Whole electrons as constraints: triplet BeP⁻ as its bond stretches, (6e, 7o)

The bond length is set to r = 1.97, 3.9, 4.9 and 6.3 Å. At each point H is the Coulomb Hamiltonian of 6 electrons in the 7 active orbitals of a ³A₂ CASSCF/cc-pVDZ solution, with 7 inner orbitals (5 a₁, 1 b₁, 1 b₂) kept full. The orbitals are instead those of ³B₂ at 1.97 Å. This finite model is defined by its integrals in double precision, and its lower bounds say nothing about the continuum.

The active orbitals are rotated to diagonalize their Löwdin population on one side of the bond, A (Be), assigned to A if that exceeds ½, and made natural within each side. At 6.3 Å, A has orbitals 1, 2, 3 and 4 of these (C2v labels):
1 (a₁): Be 2sσ
2 (a₁): Be 2pσ
3 (b₁): Be 2pπ
4 (b₂): Be 2pπ
5 (a₁): P 3pσ
6 (b₁): P 3pπ
7 (b₂): P 3pπ

E(r) is H's lowest triplet eigenvalue, in millihartree (mEh) from −355.364 hartree, and the stretching energy is E(6.3 Å) − E(1.97 Å). Do the density-matrix lower bounds share out fractions of an electron, and what does it buy to forbid that?

Energy bounds are rounded outwards (lower ones down, upper ones up). The gaps and percentages that follow come from the printed numbers.

⟨H⟩ is linear in the one- and two-electron density matrices (the moments), so its minimum under conditions that every state obeys is a lower bound, here certified in interval arithmetic. The minimizing moments are called the optimum. With annihilators a, occupations n = a†a and their total N, ⟨B†B⟩ ≥ 0 for any linear combination B of monomials aa (D), a†a† (Q) or a†a (G). For aaa (T1) or a†aa (T2), the three-electron terms cancel in ⟨B†B + BB†⟩ ≥ 0. With S_z = S = 1, the sum rules are ⟨X(N↑ − 4)⟩ = ⟨X(N↓ − 2)⟩ = ⟨XS₊⟩ = 0 for X = 1 or a†a.

A count K, meaning a sum of occupations with integer coefficients, has integer eigenvalues, so ⟨(K − j)(K − j − 1)⟩ ≥ 0 for every whole j. This cut is linear in the moments. It says that if ⟨K⟩ has the fractional part f, then K's variance is at least f(1 − f), where G only asks for 0.

Full CI gives a numerically exact trial state Ψ, and a stretching energy of 81.532 mEh. Each lower bound below is followed by its gap to the trial energy, as a share of that. N_A counts the active electrons on A, and is listed by its mean and variance (rounded and uncertified). A ! marks a variance that no state could have.
r | E ≤ | N_A in Ψ | E ≥ by DQG | its N_A | E ≥ by DQG+T1+T2 | its N_A
1.97 Å | 0.366 | 2.099, 0.553 | −4.89 (6.4%) | 2.107, 0.529 | 0.216 (0.18%) | 2.099, 0.552
3.9 Å | 61.947 | 2.431, 0.257 | 54.34 (9.3%) | 2.454, 0.202 ! | 61.921 (0.032%) | 2.431, 0.257
4.9 Å | 74.497 | 2.061, 0.058 | 67.52 (8.6%) | 2.177, 0.067 ! | 74.483 (0.017%) | 2.062, 0.058
6.3 Å | 81.898 | 2.006, 0.006 | 69.75 (15%) | 2.222, 0.030 ! | 81.887 (0.013%) | 2.008, 0.007
So at 6.3 Å, DQG shares the charge between the sides as no state or mixture of states could. (A's number of orbitals is 4 at 6.3 Å but 3 at 1.97 Å, which shifts N_A between rows by itself.)

At 6.3 Å, Ψ has the leading weights |2000211⟩ 0.898, |0020211⟩ 0.033, |0002211⟩ 0.033, |0200211⟩ 0.030 (digits are occupations), and the mean occupations 1.81, 0.07, 0.07, 0.07, 1.99, 1.00, 1.00. The DQG optimum has 1.74, 0.13, 0.17, 0.17, 1.66, 1.06, 1.06. A search over coefficients 0 and ±1 now adds, at first one at a time, cuts that are violated by over 0.001 (n with no arrow counts both spins). Each line describes the optimum under the cuts above it, only the first few are shown, and a sum marked ≈ was taken before rounding. From DQG, each line's cut is the best of up to six tried, except an opening one for N_A.

From DQG, where E ≥ 69.75:
K = N_A = n₁ + n₂ + n₃ + n₄ has the mean 1.742 + 0.133 + 0.174 + 0.174 ≈ 2.222 and, from its terms' variances and covariances, the variance 0.424 + 0.201 + 0.232 + 0.232 + 2(−0.150 − 0.185 − 0.185 − 0.005 − 0.005 + 0.000) ≈ 0.030, below 0.222×0.778 = 0.173 (in Ψ, 2.006 and 0.006). Imposing ⟨(K − 2)(K − 3)⟩ ≥ 0 gives E ≥ 81.882, with 99.9% of the gap closed.

At 3.9 Å, the orbitals are 1 [Be 2sσ, a₁], 2 [Be 2pσ, a₁], 3 [Be 2pπ, b₁], 4 [Be 2pπ, b₂], 5 [P 3pσ, a₁], 6 [P 3pπ, b₁] and 7 [P 3pπ, b₂], with the first 4 on A. Ψ has the leading weights |2000211⟩ 0.527, |2100111⟩ 0.383, |0020211⟩ 0.023, |0002211⟩ 0.023, and the mean occupations 1.84, 0.43, 0.08, 0.08, 1.57, 1.00, 1.00. The DQG optimum has 1.81, 0.42, 0.11, 0.11, 1.52, 1.01, 1.01.

From DQG, where E ≥ 54.34:
K = N_A = n₁ + n₂ + n₃ + n₄ has the mean 1.805 + 0.421 + 0.114 + 0.114 ≈ 2.454 and, from its terms' variances and covariances, the variance 0.344 + 0.269 + 0.190 + 0.190 + 2(−0.033 − 0.173 − 0.173 − 0.012 − 0.012 + 0.007) ≈ 0.202, below 0.454×0.546 = 0.248 (in Ψ, 2.431 and 0.257). Imposing ⟨(K − 2)(K − 3)⟩ ≥ 0 gives E ≥ 56.27, with 25% of the gap closed.
K = n₁ + n₂↓ + n₃ + n₄ has the mean 2.309 and the variance 0.195, below 0.309×0.691 = 0.214 (in Ψ, 2.276 and 0.206). Imposing ⟨(K − 2)(K − 3)⟩ ≥ 0 gives E ≥ 56.84, with 33% of the gap closed so far.
K = n₁ + n₂↑ + n₃ + n₄ has the mean 2.166 and the variance 0.125, below 0.166×0.834 = 0.138 (in Ψ, 2.155 and 0.137). Imposing ⟨(K − 2)(K − 3)⟩ ≥ 0 gives E ≥ 57.15, with 37% of the gap closed so far.
K = n₁↑ + n₂↓ + n₃↑ + n₄↑ has the mean 1.3058 and the variance 0.2053, below 0.3058×0.6942 = 0.2123 (in Ψ, 1.2782 and 0.2017). Imposing ⟨(K − 1)(K − 2)⟩ ≥ 0 gives E ≥ 57.22, with 38% of the gap closed so far.

The lower bounds after up to 22 such cuts each (at most 12 a round), with the share of each gap that the cut for N_A alone closes, and that all of them close (– if the search found none violated by over 0.001 at the start, or there was no gap):
r | DQG and cuts | N_A alone | all cuts | DQG+T1+T2 and cuts | N_A alone | all cuts
1.97 Å | −4.84 (6.4%) | – | 1.0% | 0.216 (0.18%) | – | –
3.9 Å | 57.29 (5.7%) | 25% (E ≥ 56.27) | 39% | 61.921 (0.032%) | – | –
4.9 Å | 74.144 (0.43%) | 94% (E ≥ 74.082) | 95% | 74.483 (0.017%) | – | –
6.3 Å | 81.882 (0.020%) | 99.9% (E ≥ 81.882) | 99.9% | 81.887 (0.013%) | – | –

At 6.3 Å, DQG with cuts (1.0 s, the whole search included) is still looser than DQG+T1+T2 without (5.1 s). In this orbital space the stretching energy is at least 69.75 − 0.366 = 69.384 mEh by DQG, and at least 81.887 − 0.366 = 81.521 by DQG+T1+T2.